Periodic minorants for the fluxonium potential 0.5φ² + 4 cos φ − 2 cos 2φ

A Josephson junction shunted by an inductor, at half a flux quantum, has H = 4n² + V in units of its charging energy, with V = 0.5φ² + 4 cos φ − 2 cos 2φ. Here n = −i d/dφ, and φ runs over the whole line. Bound the two lowest levels, E₀ and E₁.

Bounds, including those on π² and E₁ − E₀, are rounded outwards (lower ones down, upper ones up). Gaps come from the printed numbers.

Replacing the cosines by −6 leaves an oscillator of frequency √8, so E₀ ≥ −4.59 and E₁ ≥ −1.76. To do better, take a whole number M, put z = cos(φ/M), and keep the first J of the positive terms in φ² = M²[2(1 − z) + (1/3)(1 − z)² + (4/45)(1 − z)³ + …], for |φ| ≤ πM. Neumann cuts at ±πM only lower the levels, so in each parity the lesser of the inner level and the least V outside is a lower bound. With M = 2, V > 13.6 outside, as π² > 9.8, and J = 1 gives V ≥ −16z⁴ + 24z² − 4z − 2 inside. The inner problem's lowest even and odd states ψ have the sign of a factor G, so μₜ = ∫zᵗGψ dφ are moments of a positive measure (Handy and Bessis). Write (H − E)Gh(z) = GR, with primes for d/dz. Then ∫GRψ dφ = 0 is their recursion.
For E₀, with G = 1 and μ₀ = 1:
  R = (z² − 1)h″ + zh′ + (−16z⁴ + 24z² − 4z − 2 − E)h
  −16μₜ₊₄ + 24μₜ₊₂ − 4μₜ₊₁ + [(t² − 2) − E]μₜ − t(t − 1)μₜ₋₂ = 0
  μ₄ = (−2 − E − 4μ₁ + 24μ₂)/16
  μ₅ = (−μ₁ − Eμ₁ − 4μ₂ + 24μ₃)/16
  μ₆ = (−10 − 3E − 12μ₁ + 76μ₂ − 2Eμ₂ − 8μ₃)/32
At E = 1.45,
  h = z⁸ − 0.8z⁷ − 3.3z⁶ + 2.5z⁵ + 5.8z⁴ − 3.13z³ − 5.97z² + 2.14z + 3.45
  h′ = 8z⁷ − 5.6z⁶ − 19.8z⁵ + 12.5z⁴ + 23.2z³ − 9.39z² − 11.94z + 2.14
  h″ = 56z⁶ − 33.6z⁵ − 99z⁴ + 50z³ + 69.6z² − 18.78z − 11.94
  R = −16z¹² + 12.8z¹¹ + 76.8z¹⁰ − 63.2z⁹ − 108.25z⁸ + 86.84z⁷ + 61.305z⁶ − 45.085z⁵ − 14.17z⁴ + 7.8685z³ + 1.3565z² − 0.263z + 0.0375
R is positive for −1 < z < 1, with minimum 0.0096 at z ≈ 0.956. As h > 0 too, the local energy E + R/h exceeds E, and E₀ > 1.45 (Barta).
For E₁, with G = sin(φ/4) and μ₀ = 1:
  R = (z² − 1)h″ + (2z + 1)h′ + (−16z⁴ + 24z² − 4z − 1.75 − E)h
  −16μₜ₊₄ + 24μₜ₊₂ − 4μₜ₊₁ + [0.25(4t² + 4t − 7) − E]μₜ + tμₜ₋₁ − t(t − 1)μₜ₋₂ = 0
  μ₄ = (−7 − 4E − 16μ₁ + 96μ₂)/64
  μ₅ = (4 + μ₁ − 4Eμ₁ − 16μ₂ + 96μ₃)/64
  μ₆ = (−37 − 12E − 32μ₁ + 322μ₂ − 8Eμ₂ − 32μ₃)/128
At E = 1.7,
  h = z⁸ − 10z⁷ − 10z⁶ + 33z⁵ + 31z⁴ − 42.7z³ − 38.9z² + 33.9z + 32.37
  h′ = 8z⁷ − 70z⁶ − 60z⁵ + 165z⁴ + 124z³ − 128.1z² − 77.8z + 33.9
  h″ = 56z⁶ − 420z⁵ − 300z⁴ + 660z³ + 372z² − 256.2z − 77.8
  R = −16z¹² + 160z¹¹ + 184z¹⁰ − 772z⁹ − 627.45z⁸ + 997.7z⁷ + 722.9z⁶ − 455.05z⁵ − 302.67z⁴ + 68.115z³ + 41.985z² − 0.235z + 0.0235
R is positive for −1 < z < 1, with minimum 0.023 at z ≈ 0.00278. Also h > 0, so E₁ > 1.7.

The table has the best bounds found for other M and J too, each with an exactly checked h. Diagonalization guides the choice of M, E and the highest moment, and the times leave out the lower orders run first. The gap is from E₀'s lower bound to its best upper bound, which is given below, relative to E₁ − E₀ ≈ 0.461.

M | J | highest moment in either parity | E₀ ≥ | E₁ ≥ | gap | seconds
2 | 1 | 16 | 1.48 | 1.75 | 1.3 | 0.3
2 | 2 | 16 | 1.90 | 2.29 | 0.37 | 0.3
3 | 1 | 24 | 1.82 | 2.18 | 0.54 | 0.6
3 | 3 | 32 | 2.0634 | 2.521 | 0.016 | 1
4 | 4 | 40 | 2.07061 | 2.53182 | 4.8×10⁻⁴ | 2
5 | 8 | 48 | 2.07083222 | 2.53216168 | 8.0×10⁻⁷ | 5

For M = 3 and J = 3 the potential is −64z⁶ + 96z⁴ + 15.6z³ − 33.3z² − 25.2z + 12.9. Moments up to z⁸, z¹², z¹⁶, z²⁰ and z²⁴ give E₀ ≥ −1.1, 1.64, 1.979, 2.060 and 2.0634.

From above, a Gaussian of variance v, and φ times it, have the energies
  1/v + 0.5v + 4 exp(−0.5v) − 2 exp(−2v)
  3/v + 1.5v + 4(1 − v) exp(−0.5v) − 2(1 − 4v) exp(−2v)

oscillator states of each parity | v | E₀ ≤ | E₁ ≤
1 | 3 | 2.73 | 3.77
4 | 0.7 | 2.0787 | 2.5345
12 | 0.7 | 2.07083276 | 2.53216191
45 | 0.6 | 2.07083259 | 2.53216189

So the best bounds put the transition energy E₁ − E₀ in [0.46132909, 0.46132967].